Bound states of a network with seven attractive vertices and three leads

The wires are BE, FG, GI of length 1; AB, BC, CD, DF, EH, GK, IJ, IL, JK, LM of length 2. Half-infinite leads start at D, E and L. A continuous ψ has the energy ∫ψ′² + Σαψ(vertex)², with α = −1 at C, D, E, G, I, J and K; α = 0 at H and L; α = 2 at A, B, F and M. Count the levels λ = −κ² below the continuum, and bound them.

Bounds on λ and κ are rounded outwards (lower ones down, upper ones up), and for the supersolution κ coth κℓ is rounded down and κ/sinh κℓ up. Percentages and factors come from the printed bounds, and are rounded up.

For given vertex values, named after the vertices, the least energy is approached with ψ linear on the wires and nearly constant on the leads:

5A²/2 + 4B² + E²/2 + 7F²/2 + 3G²/2 + H²/2 + I² + L² + 5M²/2 − AB − BC − 2BE − CD − DF − EH − 2FG − 2GI − GK − IJ − IL − JK − LM
= (5/2)(A − B/5)² + (1/2)(H − E)² + (5/2)(M − L/5)² + (9/10)(L − 5I/9)² + (39/10)(B − 5C/39 − 10E/39)² − (10/39)(E + C/2)² + (7/2)(F − D/7 − 2G/7)² − (1/14)(D + 7C + 2G)² + (7/2)(C + 2G/7)² + (17/14)(G − 14I/17 − 7K/17)² − (31/306)(I + 153J/31 + 126K/31)² + (153/62)(J + 95K/153)² + (79/153)K².

With three negative squares, there are exactly three negative levels.

Cutting every wire at its midpoint lowers all levels, and forcing ψ = 0 at a vertex's neighbours raises the lowest. Either way, each attractive vertex is left at the centre of a star, whose κ solves one equation.

vertex | cut star | pinned star
C, J, K | κ[2 tanh(κ)] = 1, κ ≤ 0.772 | unbound: Σ1/ℓ = 1 ≥ 1
D | κ[1 + 2 tanh(κ)] = 1, κ ≤ 0.514 | unbound: Σ1/ℓ = 1 ≥ 1
E | κ[1 + tanh(κ/2) + tanh(κ)] = 1, κ ≤ 0.562 | unbound: Σ1/ℓ = 3/2 ≥ 1
G | κ[2 tanh(κ/2) + tanh(κ)] = 1, κ ≤ 0.745 | unbound: Σ1/ℓ = 5/2 ≥ 1
I | κ[tanh(κ/2) + 2 tanh(κ)] = 1, κ ≤ 0.67 | unbound: Σ1/ℓ = 2 ≥ 1

So λ₁ ≥ −0.596. No pinned star binds, though the network does.

For given vertex values, the least energy plus κ²∫ψ² is a quadratic form. Its matrix Q has the diagonal α + κ×(leads) + Σκ coth κℓ and the off-diagonals −κ/sinh κℓ. At κ = 0.69, (κ coth κℓ, κ/sinh κℓ) is (1.153, 0.925) for ℓ = 1; (0.783, 0.371) for ℓ = 2. Rounded down and applied to (1, 1, 2, 2, 1, 3, 10, 1, 11, 21, 21, 2, 1), Q gives

A: 2.783×1 − 0.371×1 = 2.412
B: 4.719×1 − 0.371×(1 + 2) − 0.925×1 = 2.681
C: 0.566×2 − 0.371×(1 + 2) = 0.019
D: 1.256×2 − 0.371×(2 + 3) = 0.657
E: 1.626×1 − 0.925×1 − 0.371×1 = 0.33
F: 3.936×3 − 0.371×2 − 0.925×10 = 1.816
G: 2.089×10 − 0.925×(3 + 11) − 0.371×21 = 0.149
H: 0.783×1 − 0.371×1 = 0.412
I: 1.719×11 − 0.925×10 − 0.371×(21 + 2) = 1.126
J: 0.566×21 − 0.371×(11 + 21) = 0.014
K: 0.566×21 − 0.371×(10 + 21) = 0.385
L: 2.256×2 − 0.371×(11 + 1) = 0.06
M: 2.783×1 − 0.371×2 = 2.041

Such a positive vector with no negative row (a supersolution) makes Q positive semidefinite, so λ₁ ≥ −0.4761. In general Q has one negative pivot for each level below −κ². Take the pivots from A to M.

At κ = 0.678 they are 2.77, 4.65, 0.519, 0.957, 1.40, 3.78, 1.84, 0.675, 1.23, 0.435, 0.016, 0.311, 2.32, and at 0.677 the negative one is L's −0.48, so −0.4597 ≤ λ₁ ≤ −0.4583.
At κ = 0.492 they are 2.65, 4.31, 0.261, 0.096, 0.722, 1.16, 1.01, 0.138, −0.287, 0.940, 1.41, 1.70, 2.54, and at 0.491 the negative ones are H's −0.17 and K's −0.10, so −0.24207 ≤ λ₂ ≤ −0.24108.
At κ = 0.175 they are 2.52, 3.96, −0.020, 12.1, 0.469, 3.48, 1.26, 0.0023, −0.088, 2.76, 0.835, 0.921, 2.26, and at 0.174 the negative ones are C's −0.021, I's −4.2 and K's −0.0098, so −0.03063 ≤ λ₃ ≤ −0.03027.

Against those upper bounds, κ² of the deepest cut stars overstates the binding energies by at most 31%, a factor of 2.5 and a factor of 20, and the supersolution, with κ set just above the numerical ground state's, overstates the first by at most 3.9%.